Choosing N-representability conditions beyond P, Q and G: 9 electrons in 8 orbitals of the radical cation of thioketene

C₂H₂S⁺, the radical cation of thioketene (SMILES C=C=S, with its heavy atoms numbered from the left). It lies in the yz plane. Bond lengths in Å: C1–C2 1.31; C2–S 1.54; C1–H4 1.09. We keep 9 electrons in 8 localized ROHF/6-31G* orbitals of the doublet, and freeze the other 20. Filled in the mean field: 1 = s(S), 2 = σ(C1–H4), 3 = πx(C1–C2–S), 4 = πy(C2–S). Half filled: 5 = px(C1) − px(S). Empty: 6 = πy*(C2–S), 7 = πx*(C1–C2), 8 = σ*(C1–H4).

H = Σ h_pq E_pq + ½ Σ (pq|rs)(E_pq E_rs − δ_qr E_ps), where E_pq = a_p†a_q + b_p†b_q, and a and b annihilate up and down electrons. Our bounds are for this finite model, defined by these rounded integrals, with h_pq = h_qp, (pq|rs) = (qp|rs) = (rs|pq) and all others zero. Repulsion integrals under 10 were replaced by their mean field. All energies are in millihartree.
h11 = −3536, h22 = −3198, h33 = −3270, h44 = −3303, h55 = −3093, h66 = −3051, h77 = −2847, h88 = −2227, h12 = −6, h24 = 39, h26 = 42, h28 = −220, h35 = 109, h37 = 109, h46 = −36, h48 = −10, h57 = 77, h68 = 79
(11|11) = 579, (11|22) = 147, (11|33) = 283, (11|44) = 409, (11|55) = 387, (11|66) = 326, (11|77) = 233, (11|88) = 142, (22|22) = 694, (22|33) = 298, (22|44) = 198, (22|55) = 256, (22|66) = 274, (22|77) = 404, (22|88) = 639, (33|33) = 419, (33|44) = 343, (33|55) = 334, (33|66) = 408, (33|77) = 411, (33|88) = 282, (44|44) = 435, (44|55) = 346, (44|66) = 399, (44|77) = 297, (44|88) = 189, (55|55) = 368, (55|66) = 329, (55|77) = 322, (55|88) = 244, (66|66) = 495, (66|77) = 393, (66|88) = 257, (77|77) = 473, (77|88) = 380, (88|88) = 651
(13|13) = 17, (14|14) = 58, (15|15) = 68, (16|16) = 35, (17|17) = 12, (25|25) = 10, (26|26) = 17, (27|27) = 26, (28|28) = 153, (34|34) = 12, (35|35) = 91, (36|36) = 13, (37|37) = 95, (45|45) = 14, (46|46) = 102, (57|57) = 77, (67|67) = 13, (78|78) = 17
(11|26) = −15, (11|28) = 12, (11|35) = −112, (11|46) = −102, (11|48) = 18, (11|57) = −95, (22|24) = 24, (22|26) = 64, (22|28) = 13, (22|35) = 100, (22|37) = 55, (22|46) = 59, (22|48) = −20, (22|57) = 110, (22|68) = 25, (33|24) = −13, (33|26) = −15, (33|28) = 51, (33|35) = 32, (33|37) = −68, (33|46) = 63, (44|24) = −10, (44|26) = −23, (44|28) = 20, (44|35) = −56, (44|37) = −47, (44|46) = −23, (44|48) = 15, (44|57) = −60, (55|28) = 41, (55|35) = −37, (55|46) = −23, (55|57) = −28, (66|24) = −19, (66|26) = −31, (66|28) = 42, (66|35) = 16, (66|37) = −88, (66|46) = 80, (66|57) = −31, (77|28) = 85, (77|35) = 82, (77|37) = −26, (77|46) = 79, (77|57) = 54, (77|68) = 20, (88|24) = 23, (88|26) = 56, (88|28) = −31, (88|35) = 93, (88|37) = 53, (88|46) = 53, (88|48) = −23, (88|57) = 103, (88|68) = 20
(13|15) = −33, (13|17) = 13, (14|16) = −44, (15|17) = −28, (23|27) = 13, (24|37) = 11, (25|27) = 16, (25|78) = 11, (26|37) = 24, (26|57) = 20, (27|58) = 11, (27|78) = 19, (28|35) = 28, (28|37) = 20, (28|46) = 12, (28|48) = 11, (28|57) = 33, (28|68) = 22, (35|46) = 60, (35|57) = 65, (35|68) = 10, (37|46) = −45, (37|57) = 47, (46|57) = 26, (57|68) = 11, (58|78) = 10

How cheaply can we bound the energy E of the lowest doublet to within 5? The variational 2-RDM (two-electron reduced density matrix) lower bound, or bootstrap, is a semidefinite program. Its unknowns are the one- and two-body moments (expectation values), and it minimizes ⟨H⟩ under conditions that the true state meets. The moments that it finds, the minimizer, need not be those of any state. They can be taken real, and averaged over spin rotations and the changes of orbitals' signs that leave H unchanged. For an open shell, averaging over rotations makes the program smaller but the bound weaker. We start with the sum rules ⟨N⟩ = 9, ⟨E_pq N⟩ = 9⟨E_pq⟩ and ⟨S²⟩ = ¾, and with ⟨O†O⟩ ≥ 0 for every O that removes two electrons (the P condition), adds two (Q) or moves one (G). At each step we try further conditions, going on to larger ones, up to a limit, if none gains much. We shortlist them by their results, and from that list keep the cheapest that meets the target, or else the cheapest that gains at least nine tenths as much as the best.

For orbital 1, say, α1 = a1†a1, β1 = b1†b1, α1′ = 1 − α1, n1 = E11, m1 = 2 − n1, q1 = n1 − 1, S1 is its spin, and z1, s1 and d1 project on zero, single and double occupation. A configuration lists the number of electrons in each orbital. The upper bound comes from a truncated configuration-interaction (CI) trial state, here multireference CISD (up to two electrons moved from 22221000 or 22121010), at −18657.99. Its main configurations, with their weights rounded down, are 22221000 87.9%, 22121010 2.9%, 22112100 1.8%, 22122000 1.2%, 22201200 1.1%, 22220010 0.98%. We build several such states with the help of full CI, which is affordable here, and pick one with a small error. Full CI also guides the search, by showing how much is left to gain. Numbers are computed in floating point unless they are called proved. Proved bounds are rounded outwards. Unproved energies and gains can be off by 1 in their last digit, as we round them so that they add up. Working uses the printed numbers, an expectation value given without working uses the unrounded moments, and a 0 may be a small number rounded.

Step 1. P, Q and G give −18681.84, which leaves a gap of 23.85. We show a few of the moments, rounded, in units of 10⁻³. We mostly pick ones that differ a lot from the trial state's, or that a test below depends on.
moment | meaning | trial state | minimizer
m4 | holes in πy(C2–S) | 59 | 94
n6 | electrons in πy*(C2–S) | 61 | 95
m3n7 | holes in πx(C1–C2–S) times electrons in πx*(C1–C2) | 80 | 132
S2·S4 | spin correlation of σ(C1–H4) and πy(C2–S) | 0 | 4
S4·S5 | spin correlation of πy(C2–S) and orbital 5 | 0 | 14
S5·S7 | spin correlation of orbital 5 and πx*(C1–C2) | −8 | −21
E64² | a pair from πy(C2–S) to πy*(C2–S) | −209 | −280
Against the trial state, the minimizer changes the terms of H that move no electrons by +36.2. Among the others, it saves most on moving a pair from πy(C2–S) to πy*(C2–S) (−7.2), then a pair from σ(C1–H4) to σ*(C1–H4) (−7.1), then a pair from πx(C1–C2–S) to πx*(C1–C2) (−6.6).

Erdahl's T2 condition is ⟨O†O + OO†⟩ ≥ 0 for any sum O of products of a creator followed by two annihilators. The three-body terms cancel. The negative eigenvalues of the whole T2 matrix, over spin orbitals, add up to −2390 in those units, with most weight on products of the orbitals 7†57 (4%), 7†37 (4%), 6†37 (3%) and 5†37 (3%).

To find the numbered tests, we scan thousands of simple inequalities at the minimizer, and pick a few that it breaks, favouring short ones with a large estimated gain.

(1) An odd number of electrons in πx(C1–C2–S), orbital 5 and πx*(C1–C2) leaves a net spin. With Y = m3 − q5 − n7 and T = S3 + S5 + S7, Y + 2Tz is odd, so its square is at least 1, and averaging over rotations gives 3Y² + 4T² ≥ 3.
⟨Y²⟩ = ⟨1 + m3 + n7 + 2 z3 − s5 + 2 d7 − 2 m3q5 − 2 m3n7 + 2 q5n7⟩ = 1000 + 112 + 84 + 2(26) − 946 + 2(30) − 2(41) − 2(132) + 2(−4) = 8
⟨T²⟩ = ⟨¾ s3 + ¾ s5 + ¾ s7 + 2 S3·S5 + 2 S3·S7 + 2 S5·S7⟩ = ¾(60) + ¾(946) + ¾(24) + 2(−30) + 2(−2) + 2(−21) = 666.5
⟨3Y² + 4T² − 3⟩ = 3(8) + 4(666.5) − 3000 = −310, which is impossible. The trial state gives 11.

(2) Let T = S4 + S6, the spin of πy(C2–S) and πy*(C2–S), and R = S − T. They must couple to spin ½, so T·S = ½(S² + T² − R²) is 0 if T² = 0, and otherwise has these ranges: T² = ¾, −¼ to ¾; T² = 2, −½ to 1. So T² − T·S ≥ 0.
⟨T·R⟩ = ⟨S1·S4 + S2·S4 + S3·S4 + S4·S5 + S4·S7 + S4·S8 + S1·S6 + S2·S6 + S3·S6 + S5·S6 + S6·S7 + S6·S8⟩ = 0 + 4 + 4 + 14 + 1 + 2 + 0 + (−5) + 3 + 3 + 0 + (−1) = 25
With T·S = T² + T·R, ⟨T² − T·S⟩ = ⟨−T·R⟩ = −25, which is impossible. The trial state gives 2.3.

Braces limit O to some orbitals. Three sets in braces give the orbitals for each of O's three factors. Doublet or quartet limits O to that spin. We can ask that a few orbitals have a positive reduced density matrix, with only the electron numbers and spins that the other orbitals can complete. Its higher moments are new unknowns, shared with any other condition on those orbitals.
A condition's cost is its number of Lagrange multipliers: one for an equation or inequality, and r(r + 1)/2 for each spin block with r rows, which makes 6304 for P, Q and G. Its least eigenvalue is that of its matrix at the current minimizer, in the moments' units, with a row for each distinct product of operators. Its gain is the rise in the bound when we add it and solve again. A density matrix has a row for each allowed state. Higher moments are chosen to make the least eigenvalue as large as possible, even where kept conditions share them.
To search for good orbitals for a type of condition, we estimate the gains of many choices, solve with up to three of the most promising, and list the best. Other candidates may just take the orbitals of a numbered test. In all we solve with 11 conditions, and list 7.
condition | cost | least eigenvalue | gain
(2) alone | 1 | – | 1.24
(1) for every choice of orbitals | 56 | – | 3.11
density matrices of {2,3,8}, {2,4,6}, {3,5,7} and {4,5,6} | 420 | −1.5 | 6.29
T2 on {3,5,7} | 423 | −23 | 4.19
density matrix of {2,3,5,7} | 944 | −0.40 | 6.64
quartet T2 on {2,3,5,7,8} | 1275 | −24 | 5.34
doublet T2 on {2,4,6,8}†{2,5,7}{3,5,7} | 1596 | −17 | 4.36
We keep the density matrices of {2,3,8}, {2,4,6}, {3,5,7} and {4,5,6}, and the gap falls to 17.56.

Step 2. The unit is now 10⁻⁴.
moment | meaning | trial state | minimizer
d8 | σ*(C1–H4) doubly occupied | 65 | 105
n6 | electrons in πy*(C2–S) | 612 | 915
n6n7 | electrons in πy*(C2–S) times electrons in πx*(C1–C2) | 117 | 615
E82² | a pair from σ(C1–H4) to σ*(C1–H4) | −1515 | −1889
E85E78 | electrons from orbital 5 to σ*(C1–H4) and from σ*(C1–H4) to πx*(C1–C2) | 0 | −97

T1 is like T2, but for products of three annihilators. The negative eigenvalues of T1 add up to −3272, led by 278 (11%), 258 (7%), 346 (6%) and 356 (4%). Those of T2 add up to −16383, led by 2†27 (2%), 7†46 (2%), 6†47 (2%) and 5†28 (2%).

(3) This tests the amplitude for moving an electron from orbital 5 to πx*(C1–C2) with the T2 operators u = b8†a5a8 and v = b8†a7a8, writing (u,v) for ⟨u†v + vu†⟩.
(u,u) = ⟨α5α8β8′ + α5′α8′β8⟩ = ⟨½ n8 − d8 + ⅔ S5·S8⟩ = ½(266) − 105 + ⅔(−51) = −6, which is already impossible
(v,v) = ⟨α7α8β8′ + α7′α8′β8⟩ = ⟨½ n8 − d8 + ⅔ S7·S8⟩ = ½(266) − 105 + ⅔(−36) = 4
(u,v) = ⟨a7†a5α8 − a7†a5β8⟩ = ⟨−⅙ E75n8 − ⅓ E85E78⟩ = −⅙(23) − ⅓(−97) = 28.5
For O = u − v, (O,O) = −6 + 4 − 2(28.5) = −59, which is impossible. The trial state gives 22.2. Mixing in 59/81.2 ≈ 73% of the trial state would repair it, so alone it can close at most that much of the gap.

We solve with 14 conditions, and list 9.
condition | cost | least eigenvalue | gain
(3) alone | 1 | – | 0.02
T1 on {2,5,7,8} | 220 | −53 | 0.53
quartet T2 on {2,4,6,8} | 300 | −33 | 0.68
doublet T2 on {2,4,6}†{3,5,7}{3,5,7} | 378 | −99 | 1.13
density matrices of {2,6,8}, {3,4,6}, {4,6,7} and {5,7,8} | 420 | −4.3 | 1.20
density matrix of {2,6,7,8} | 944 | −1.7 | 2.24
density matrix of {2,3,5,7} | 944 | −1.4 | 1.65
T1 on {2,3,5,6,7,8} | 2695 | −86 | 4.37
T2 on {2,4,6}†{5,6,7}{2,3,4,5,7} | 3747 | −83 | 1.49
We keep T1 on {2,3,5,6,7,8}, and the gap falls to 13.19.

Step 3.
moment | meaning | trial state | minimizer
m4 | holes in πy(C2–S) | 589 | 869
n6 | electrons in πy*(C2–S) | 612 | 904
S3·S4 | spin correlation of πx(C1–C2–S) and πy(C2–S) | 1 | 73
S4·S6 | spin correlation of πy(C2–S) and πy*(C2–S) | −250 | −330
E64 | an electron from πy(C2–S) to πy*(C2–S) | 1158 | 1295

The negative eigenvalues of T1 add up to −1727, led by 346 (7%), 258 (6%), 347 (5%) and 457 (5%). Those of T2 add up to −8887, led by 6†46 (2%), 4†46 (2%), 4†26 (2%) and 5†46 (2%).

T2′ extends T2 by letting each of its two squares add its own single annihilators, on any of the same orbitals, to O.
(4) This tests the spins and occupations of πx(C1–C2–S), πy(C2–S) and πy*(C2–S) with the T2′ operators u = b4†b3a4, v = b6†b3a6, w = α4′a3 and x = α6a3.
(u,u) = ⟨β3α4β4′ + β3′α4′β4⟩ = ⟨½ m4 − z4 − ⅔ S3·S4⟩ = ½(869) − 197 − ⅔(73) ≈ 189
(v,v) = ⟨β3α6β6′ + β3′α6′β6⟩ = ⟨½ n6 − d6 − ⅔ S3·S6⟩ = ½(904) − 207 − ⅔(−2) ≈ 246
(w,w) = ⟨α3α4′ + α3′α4′⟩ = ⟨½ m4⟩ = ½(869) = 434.5
(x,x) = ⟨α3α6 + α3′α6⟩ = ⟨½ n6⟩ = ½(904) = 452
(u,v) = ⟨−a4†b6†b4a6⟩ = ⟨⅔ S4·S6⟩ = ⅔(−330) = −220
(u,w) = ⟨a3†b4†b3a4⟩ = ⟨−⅔ S3·S4⟩ = −⅔(73) ≈ −49
(u,x) = 0
(v,w) = 0
(v,x) = ⟨−a3†b6†b3a6⟩ = ⟨⅔ S3·S6⟩ = ⅔(−2) ≈ −1.3
(w,x) = ⟨α4′α6⟩ = ⟨¼ m4n6 − ⅓ S4·S6⟩ = ¼(1247) − ⅓(−330) ≈ 422
For O = 5u + 4v + 3w − 3x, (O,O) = 25(189) + 16(246) + 9(434.5) + 9(452) + 40(−220) + 30(−49) − 30(0) + 24(0) − 24(−1.3) − 18(422) ≈ −1195, which is impossible. The trial state gives 628.

We solve with 16 conditions, and list 12. From a long list like this one we also drop some at random, but never the best of all.
condition | cost | least eigenvalue | gain
T2′ on {3,4,6} | 606 | −46 | 0.06
density matrix of {2,6,7,8} | 944 | −0.63 | 0.63
density matrices of {2,4,6,8} and {3,4,6,8} | 1888 | −1.3 | 1.57
T2 on {2,4,6,8} | 2380 | −47 | 0.72
quartet T2 on {2,3,4,5,6,8} | 4095 | −38 | 0.76
T1 on {2,3,4,5,6,7,8} | 6958 | −91 | 1.96
T2 on {2,3,4,5,6,7}†{4,6}{3,4,5,7,8} | 8040 | −81 | 1.02
T2 on {2,4,5,6,8} | 9150 | −64 | 0.87
quartet T2 on {2,4,5,6,8}†{1,3,4,5,6,7,8}{2,3,4,5,6,7,8} | 9870 | −43 | 1.06
all of T1 | 15792 | −91 | 2.15
T2′ on {2,3,5,6,7,8} | 30201 | −99 | 3.93
T2′ on {2,3,4,5,6,7,8}†{2,3,4,6,7}{2,3,4,5,6,7,8} | 64155 | −214 | 7.25
We keep T2′ on {2,3,4,5,6,7,8}†{2,3,4,6,7}{2,3,4,5,6,7,8}, and the gap falls to 5.94.

In one more step we solve with 5 conditions, but the one that we would keep narrows the gap by only 1%. We stop without it.

These three additions cost 67270, and fall short of the target. Leaving out each addition in turn would lose 0.02, 0.01 and 7.25. For comparison, P, Q and G would leave 11.69 with all of T1 at a cost of 15792, or 4.66 with all of T2′ at a cost of 164856.

For the member of the multiplet with Sz = S, which S₊ annihilates, instead of the average over rotations, P, Q and G alone would cost 18200 and leave an energy gap of 13.92.

For the conditions that we kept, the Lagrange multipliers write H as a constant plus terms with nonnegative expectation values (a sum-of-squares certificate, too long to print). Rounding them and the trial state, checking in exact arithmetic and rounding the result outwards proves −18663.93 ≤ E ≤ −18657.98.
Evaluating the certificate in the trial state shows where the remaining gap is, rounded so as to add up: 0.18 in P, 0.56 in Q, 1.57 in G, 0.12 in the density matrices of {2,3,8}, {2,4,6}, {3,5,7} and {4,5,6}, 0.04 in T1 on {2,3,5,6,7,8} and 3.47 in T2′ on {2,3,4,5,6,7,8}†{2,3,4,6,7}{2,3,4,5,6,7,8}. Full CI gives −18661.13, so 3.14 of the gap is the trial state's own error.